Exactly solvable pieces for the spin-1 Heisenberg model on the square-octagon lattice, J = (1/2, 1)

Spins 1 sit on the infinite square-octagon lattice (4.8²). Its 2D cell has four sites (A1 to A4), and A4(0,−1) is A4 shifted by (0,−1) cells. Each cell's six bonds form two symmetry classes:
class 1, J₁ = 1/2: A1–A2, A1–A3, A2–A4, A3–A4 (making squares)
class 2, J₂ = 1: A1–A4(0,−1), A2–A3(1,0) (making dimers)
H = Σ J Sᵢ·Sⱼ counts each bond once, with ħ = 1. Bound the ground-state energy per site, e.

Decimal bounds are rounded outwards (lower ones down, upper ones up). Gaps and percentages come from the printed numbers.

Let cₖ be the mean of ⟨S·S⟩ over class k. The classes have 1 and 1/2 bonds per site, so e = (1/2)c₁ + (1/2)c₂. An operator inequality on a small piece, averaged over its symmetry copies, constrains c₁ and c₂ in any state. Minimizing e under such constraints gives a lower bound. A piece's sites are numbered as listed, and a sum of spins shares its letter with its quantum number.

Single bonds allow −2 ≤ c₁, c₂ ≤ 1, so e ≥ −2, with the optimum c = (−2, −2).

Stars.
(a) On the two-arm star {A1, A2, A4(0,−1)}, K = S₂+S₃ and T = S₁+K give S₁·K = (1/2)T(T+1) − (1/2)K(K+1) − 1, with minimum −3 at (K, T) = (2, 1) (next −2 at (1, 0), then −1 at (1, 1) and (2, 2)). Its bonds 1–2 (class 1) and 1–3 (class 2) give c₁ + c₂ ≥ −3, which the last optimum's −4 violates.
By (a), e = (1/2)(c₁ + c₂) ≥ −3/2, now at c = (−1, −2).

Complete multipartite pieces.
(b) On the square {A1, A4, A2, A3} (opposite corners first), K = S₁+S₂, L = S₃+S₄ and T = K+L give K·L = (1/2)T(T+1) − (1/2)L(L+1) − (1/2)K(K+1), with minimum −6 at (K, L, T) = (2, 2, 0) (next −5 at (2, 2, 1)). Its four bonds of class 1 give 4c₁ ≥ −6, which the last optimum's −4 satisfies.
They gain nothing, as c = (−1, −2) still satisfies the one inequality kept for these pieces.

Trial states give upper bounds.
Put A2 and A3 down and A1 and A4 up, reversing with each step along the first or second axis. Then 4 of 4 and 2 of 2 bonds are antiparallel, so c = (−1, −1) and e ≤ −1.
On each antiparallel bond, with i up and j down, now apply exp(−2iθ SˣᵢSʸⱼ), and write s = sin θ, u = cos θ. These gates commute, and a partner of spin S shortens a site's mean spin by u^(2S). Summing 2S over a site's partners gives m = 6. With g = uᵐ⁻¹, a gated bond's ⟨S·S⟩ is multiplied by gᵢgⱼ + s(gᵢ + gⱼ):
  c₁ = −u¹⁰ − 2su⁵
  c₂ = −u¹⁰ − 2su⁵
At s = 0.18, c ≈ (−1.1797, −1.1797) and e ≤ −1.1797.
Or isolate the bonds {A1, A4(0,−1)} and {A2, A3(1,0)}, repeated in every cell. Rotation-averaged ground states make all other bonds vanish. So e ≤ (−2 × 2)/4 = −1.

Each row keeps the pieces above it, except in the last column. Gaps run from the exact fractions above to the −1.1797 of the gated state, relative to its magnitude.
pieces added | inequalities kept for these pieces (the strongest for each left side) | e ≥ | gap | e ≥ from these and single bonds
single bonds | 4 | −2.0000 | 70% | −2.0000
stars | 3 | −1.5000 | 27% | −1.5000
complete multipartite pieces | 1 | −1.5000 | 27% | −1.7500
The last column also rests on:
  for complete multipartite pieces, e = (1/2)c₂ + (1/8)(4c₁) ≥ −1 − 3/4 = −7/4
Of the inequalities kept in all rows together, two aren't printed above, as no bound in the table needs them.

So −1.5000 ≤ e ≤ −1.1797. With e ≤ −1.1797, the inequalities above force −1.500 ≤ c₁ ≤ −0.359; c₂ ≤ −0.859.

Varying J₁ alone also uses:
  2c₁ + c₂ ≥ −4, from equal weights on the three-arm star {A1, A2, A3, A4(0,−1)}
The bound is then a broken line:
J₁ | optimal c | e ≥
0 to 1 | (−1, −2) | −1 − J₁
1 to 2 | (−3/2, −1) | −1/2 − (3/2)J₁